Three lower bounds compared for a well between two plateaus

(a) A particle on the line has H = −d²/dx² + V with V = 20 tanh⁴x − (1/4) tanh²x − 9 tanh x (ħ²/2m = 1). E₀ is its lowest energy. Bound E₀ by a solvable potential, by a factorization and by Temple's inequality.
(b) As in (a), with V = 36 tanh⁴x − (1/4) tanh²x − 9 tanh x.

Bounds are rounded outwards (lower ones down, upper ones up), and energy variances are rounded up. Gaps, percentages and ratios of misses come from the rounded numbers as printed.

(a) Put t = tanh x ∈ (−1, 1), so that t′ = 1 − t² and V = 20t⁴ − t²/4 − 9t, which tends to 115/4 on the left and 43/4 on the right.

The Rosen–Morse potential V₀ = 12t² − 9t has levels eₙ = 12 − (3 − n)² − (81/4)/(3 − n)² while 3 − n > 3√2/2, and a continuum from 3. Since
  V − V₀ + 47/25 = 20t⁴ − 49t²/4 + 47/25 = 20(t² − 49/160)² + 27/6400 ≥ 0
min–max gives E₀ ≥ 3/4 − 47/25 = −113/100.

For real W(x), integrating ‖ψ′ + Wψ‖² by parts gives H = A†A + U, with A = d/dx + W and U = V + W′ − W². As A†A ≥ 0, E₀ ≥ inf U, and a number lies under U if the difference can be written with no negative term. With W = kt² + bt + a, U = (20 − k²)t⁴ − (2bk + 2k)t³ − (2ak + b² + b + 1/4)t² + (−2ab + 2k − 9)t + b − a², and inf U is largest near a = −1.31, b = 1.56 and k = 2.76. For W = 12t²/5 + 9t/5 − 7/5,
  W′ = −24t³/5 − 9t²/5 + 24t/5 + 9/5 and W² = 144t⁴/25 + 216t³/25 − 87t²/25 − 126t/25 + 49/25
  U = 356t⁴/25 − 336t³/25 + 143t²/100 + 21t/25 − 4/25
  U + 9/40 = (356/25)(t² − 42t/89 − 1/16)² + 69t²/1780 + 3/320 ≥ 0
so E₀ ≥ −9/40 > −0.23.

Let E₁ be the bottom of the rest of the spectrum. The Rosen–Morse potential V₀ = 357t²/16 − 17t/2 has levels eₙ = 357/16 − (17/4 − n)² − (289/16)/(17/4 − n)² while 17/4 − n > √17/2, and a continuum from 221/16. Since
  V − V₀ + 7 = 20t⁴ − 361t²/16 − t/2 + 7 = 20(t² − 7/12)² + (9/28)(t − 7/9)² + 151t²/336 ≥ 0
min–max gives E₁ ≥ 6787/676 − 7 = 2055/676 > 3. If E₁ ≥ ρ, then (H − E₀)(H − ρ) ≥ 0, so a state of mean energy η < ρ and variance σ² gives Temple's bounds η − σ²/(ρ − η) ≤ E₀ ≤ η.

For ψ = φ = e^(2x) (sech x)^(9/2), (H − 1/2)ψ = (20t⁴ − 25t² + 9t)φ. Averaging over the normalized φ², (n + 9)⟨tⁿ⁺¹⟩ = n⟨tⁿ⁻¹⟩ + 4⟨tⁿ⟩, so ⟨t⟩ = 4/9, ⟨t²⟩ = 5/18, ⟨t³⟩ = 2/11, ⟨t⁴⟩ = 103/792, ⟨t⁵⟩ = 19/198, ⟨t⁶⟩ = 13/176 and ⟨t⁸⟩ = 1187/25344. Then
  (ψ, (H − 1/2)ψ) = ⟨20t⁴ − 25t² + 9t⟩ = 515/198 − 125/18 + 4 = −34/99
  ‖(H − 1/2)ψ‖² = ⟨400t⁸ − 1000t⁶ + 360t⁵ + 625t⁴ − 450t³ + 81t²⟩ = 29675/1584 − 1625/22 + 380/11 + 64375/792 − 900/11 + 45/2 = 2185/1584
so η = 1/2 − 34/99 = 31/198 and σ² = 2185/1584 − (34/99)² < 1.27. Thus E₀ ≥ 31/198 − 1.27/(3 − 31/198) > −0.30.

So −0.23 ≤ E₀ ≤ 0.16, a gap of 11% of the zero-point energy (3.40). Numerically (uncertified) E₀ ≈ 0.078. On the same scale the lower bounds −1.13, −0.23 and −0.30 miss it by 36%, 9.1% and 11%, and the upper by 2.4%. Here the factorization comes 0.378/0.308 ≈ 1.2 times closer than Temple's inequality.

(b) Put t = tanh x ∈ (−1, 1), so that t′ = 1 − t² and V = 36t⁴ − t²/4 − 9t, which tends to 179/4 on the left and 107/4 on the right.

The Rosen–Morse potential V₀ = 154t²/9 − 77t/9 has levels eₙ = 154/9 − (11/3 − n)² − (5929/324)/(11/3 − n)² while 11/3 − n > √154/6, and a continuum from 77/9. Since
  V − V₀ + 7/3 = 36t⁴ − 625t²/36 − 4t/9 + 7/3 = 36(t² − 1/4)² + (23/36)(t − 8/23)² + 5/828 ≥ 0
min–max gives E₀ ≥ 83/36 − 7/3 = −1/36.

With W = kt² + bt + a, U = (36 − k²)t⁴ − (2bk + 2k)t³ − (2ak + b² + b + 1/4)t² + (−2ab + 2k − 9)t + b − a², and inf U is largest near a = −1.06, b = 2.30 and k = 2.97. For W = 3t² + 2t − 1,
  W′ = −6t³ − 2t² + 6t + 2 and W² = 9t⁴ + 12t³ − 2t² − 4t + 1
  U = 27t⁴ − 18t³ − t²/4 + t + 1
  U − 5/6 = 27t⁴ − 18t³ − t²/4 + t + 1/6 = 27(t² − t/3 − 1/16)² + (1/8)(t − 1/2)² + 23/768 ≥ 0
so E₀ ≥ 5/6 > 0.83.

The Rosen–Morse potential V₀ = 99t²/4 − 9t has levels eₙ = 99/4 − (9/2 − n)² − (81/4)/(9/2 − n)² while 9/2 − n > 3√2/2, and a continuum from 63/4. Since
  V − V₀ + 35/8 = 36t⁴ − 25t² + 35/8 = 36(t² − 25/72)² + 5/144 ≥ 0
min–max gives E₁ ≥ 1063/98 − 35/8 = 2537/392 > 19/3.

For ψ = φ = e^x·sech⁴x, (H − 3)ψ = (36t⁴ − 81t²/4 − t)φ. Averaging over the normalized φ², (n + 8)⟨tⁿ⁺¹⟩ = n⟨tⁿ⁻¹⟩ + 2⟨tⁿ⟩, so ⟨t⟩ = 1/4, ⟨t²⟩ = 1/6, ⟨t³⟩ = 1/12, ⟨t⁴⟩ = 2/33, ⟨t⁵⟩ = 5/132, ⟨t⁶⟩ = 25/858 and ⟨t⁸⟩ = 7/429. Then
  (ψ, (H − 3)ψ) = ⟨36t⁴ − 81t²/4 − t⟩ = 24/11 − 27/8 − 1/4 = −127/88
  ‖(H − 3)ψ‖² = ⟨1296t⁸ − 1458t⁶ − 72t⁵ + 6561t⁴/16 + 81t³/2 + t²⟩ = 3024/143 − 6075/143 − 30/11 + 2187/88 + 27/8 + 1/6 = 1858/429
so η = 3 − 127/88 = 137/88 and σ² = 1858/429 − (127/88)² < 2.25. Thus E₀ ≥ 137/88 − 2.25/(19/3 − 137/88) > 1.08.

So 1.08 ≤ E₀ ≤ 1.56, a gap of 12% of the zero-point energy (4.15). Numerically (uncertified) E₀ ≈ 1.436. On the same scale the lower bounds −0.03, 0.83 and 1.08 miss it by 35%, 15% and 8.6%, and the upper by 3.0%. Here Temple's inequality comes 0.606/0.356 ≈ 1.7 times closer than the factorization.